The Hartree–Fock weight in 2-oxazolidinone, from energy moments

2-Oxazolidinone, C₃H₅NO₂, has the SMILES O=C1NCCO1, whose order numbers its heavy atoms. The conformer taken has these (x, y, z) in Å: O1 (0.07, 0.07, −2.65), C2 (0, −0.03, −1.45), N3 (−0.22, 0.97, −0.52), C4 (0.11, 0.51, 0.82), C5 (−0.11, −1.00, 0.63), O6 (0.12, −1.22, −0.77), H on N3 (−0.02, 1.92, −0.82), H on C4 (−0.55, 0.94, 1.58), H on C4 (1.15, 0.74, 1.10), H on C5 (0.58, −1.62, 1.20), H on C5 (−1.14, −1.29, 0.87). Ĥ is the Coulomb Hamiltonian of 34 electrons (12 more are frozen) in 18 orbitals: 7a² 8a² 9a² 10a² 11a² 12a² 13a² 14a² 15a² 16a² 17a² 18a² 19a² 20a² 21a² 22a² 23a² of Hartree–Fock (RHF) in cc-pVDZ, and the lowest of the 12 virtual combinations closest to the STO-3G space. Its rounded integrals define a finite-basis problem, not the continuum one. Energies are in mEh, with totals counted from E(RHF) = −320.732 Eh. The Fock levels are 7a −1465 (46% on O6), 8a −1361 (51% on O1), 9a −1242 (48% on N3), 10a −1032 (29% on C5), 11a −885 (26% on H), 12a −826 (33% on N3), 13a −718 (22% on O1), 14a −715, 15a −662 (19% on O6), 16a −615 (49% on O1), 17a −599, 18a −590 (23% on O6), 19a −576 (21% on C5), 20a −528 (34% on O6), 21a −455 (46% on O6), 22a −448 (76% on O1), 23a −412 (58% on N3) and 24a 289 (60% on C2). Percentages are uncertified weights of orbitals on atoms (all H together) and, below, of vectors in excitations i → a of the RHF determinant (only the largest are listed).

ψ is the lowest of 171 ¹A states (in C₁), with energy E₀. Bound w = |⟨Φ|ψ⟩|², for the RHF determinant Φ, from its Lanczos coefficients a_k (diagonal) and b_k, which encode its energy moments, and a sharp floor under the second level. Bounds are rounded outwards. Widths are taken from the printed bounds; other table entries, intermediate steps and diagnostics use unrounded values.

As exceptions, (V/D)², the share of the variance and the share of the slack come from the printed numbers.

The second ¹A level (86% 22a → 24a), rounded down, is β = 284. A verified Cholesky factorization of Ĥ − β plus a rank-one term proves that only ψ lies below it (this step needs the whole matrix, and is not timed below). So w is Φ's whole weight below 284. These are the heaviest excitations in ψ, each with the norm V and mean energy D of its part of ĤΦ, and the first-order weight (V/D)² (all uncertified):
excitation | coupling V | energy D | (V/D)² | weight in ψ
23a² → 24a² | 55 | 1048 | 0.0028 | 0.0024
21a² → 24a² | 52 | 1152 | 0.0020 | 0.0022
21a 23a → 24a² | 39 | 1009 | 0.0015 | 0.0019
19a 21a → 24a² | 46 | 1262 | 0.0013 | 0.0019
19a² → 24a² | 45 | 1337 | 0.0011 | 0.0013

Their V² make up 48% of the variance, b₁² = 153.71². With a₁ = 0, Cantelli's inequality gives w ≥ 284²/(284² + 153.71²) ≈ 0.773. Next, a₂ = 1418.86, so the Ritz values are 709.43 ∓ √(709.43² + 153.71²) = −16.46 and 1435.32. As E₀ is below the first, averaging (Ĥ − 1435.32)² in Φ gives w ≤ (153.71² + 1435.32²)/1451.78² ≈ 0.989 (Gauss). For the other side, the pivots of the Lanczos matrix minus β start from d₁ = −284, with d₂ = 1418.86 − 284 + 153.71²/284 = 1218.1. Closing the chain with a* = β + b₂²/d₂ = 284 + 602.66²/1218.1 = 582.2 makes β an eigenvalue, with the levels −27.8, 284 and 1744.8 (Gauss–Radau) and the lowest eigenvector (1, −0.1806, 0.1784). No spectrum with these moments has less weight below β (Chebyshev–Markov–Stieltjes), so w ≥ 1/(1 + 0.1806² + 0.1784²) ≈ 0.939.

Repeating this for 8 steps (1 ms to find a_k and b_k), the lowest levels also enclose E₀ (Lehmann, Ritz). The last column uses the uncertified w = 0.98173:
k | a_k | b_k | d_k | a* | E₀ ≥ | E₀ ≤ | w ≥ | w ≤ | width/(1 − w)
1 | 0 | 154 | −284 | 201 | −83.2 | 0 | 0.773 | 1 | 12
2 | 1419 | 603 | 1218 | 582 | −27.8 | −16.4 | 0.939 | 0.989 | 2.7
3 | 2187 | 724 | 1605 | 610 | −20.2 | −18.5 | 0.9758 | 0.9846 | 0.48
4 | 1484 | 849 | 874 | 1108 | −19.51 | −19.01 | 0.9795 | 0.9831 | 0.20
5 | 2154 | 848 | 1046 | 971 | −19.33 | −19.18 | 0.9808 | 0.9822 | 0.077
6 | 2090 | 527 | 1119 | 533 | −19.250 | −19.229 | 0.98158 | 0.98180 | 0.012
7 | 1605 | 765 | 1072 | 830 | −19.2396 | −19.2348 | 0.981692 | 0.981751 | 0.0032
8 | 1713 | 757 | 883 | 932 | −19.2378 | −19.2364 | 0.981715 | 0.981734 | 0.0010

At k = 3, 67% of the slack is in the lower bound, whose spectrum puts 0.012 at 284. The true second level has 7.4×10⁻⁸, and the heaviest excited levels have 0.0016 at 413 (85% 23a → 24a), 0.0016 at 455 (77% 21a → 24a) and 0.0071 at 1139 (12% 19a² → 24a²), uncertified. Lowering β to 132 or 41 would leave w ≥ 0.956 or 0.849. Knowing E₀ = −19.24 would give Eckart's w ≥ 284/303.24 ≈ 0.936, and Gordon's w ≤ 1/(1 + (19.24/153.71)²) ≈ 0.985, and then [0.9759, 0.9828] at k = 2, [0.9807, 0.9820] at k = 3 and [0.98138, 0.98178] at k = 4.

Varying O1–C2 (moving its two sides rigidly), with new orbitals each time:
O1–C2 | b₁ | a₂ | b₂ | β | w ≥ (Cantelli) | w at k = 2 | w later | heaviest excitation
1.10 Å | 157 | 1524 | 603 | 340 | 0.825 | [0.956, 0.990] | [0.9817, 0.9867] at k = 3 | 0.22% 17a² → 24a²
1.21 Å | 154 | 1419 | 603 | 284 | 0.773 | [0.939, 0.989] | [0.9795, 0.9831] at k = 4 | 0.24% 23a² → 24a²
1.40 Å | 142 | 1362 | 578 | 227 | 0.717 | [0.927, 0.990] | [0.9790, 0.9817] at k = 5 | 0.73% 23a² → 24a²
1.60 Å | 127 | 1412 | 521 | 240 | 0.781 | [0.954, 0.993] | [0.9866, 0.9892] at k = 4 | 0.27% 23a² → 24a²
1.90 Å | 123 | 1367 | 514 | 262 | 0.818 | [0.960, 0.993] | [0.9869, 0.9890] at k = 4 | 0.17% 21a² → 24a²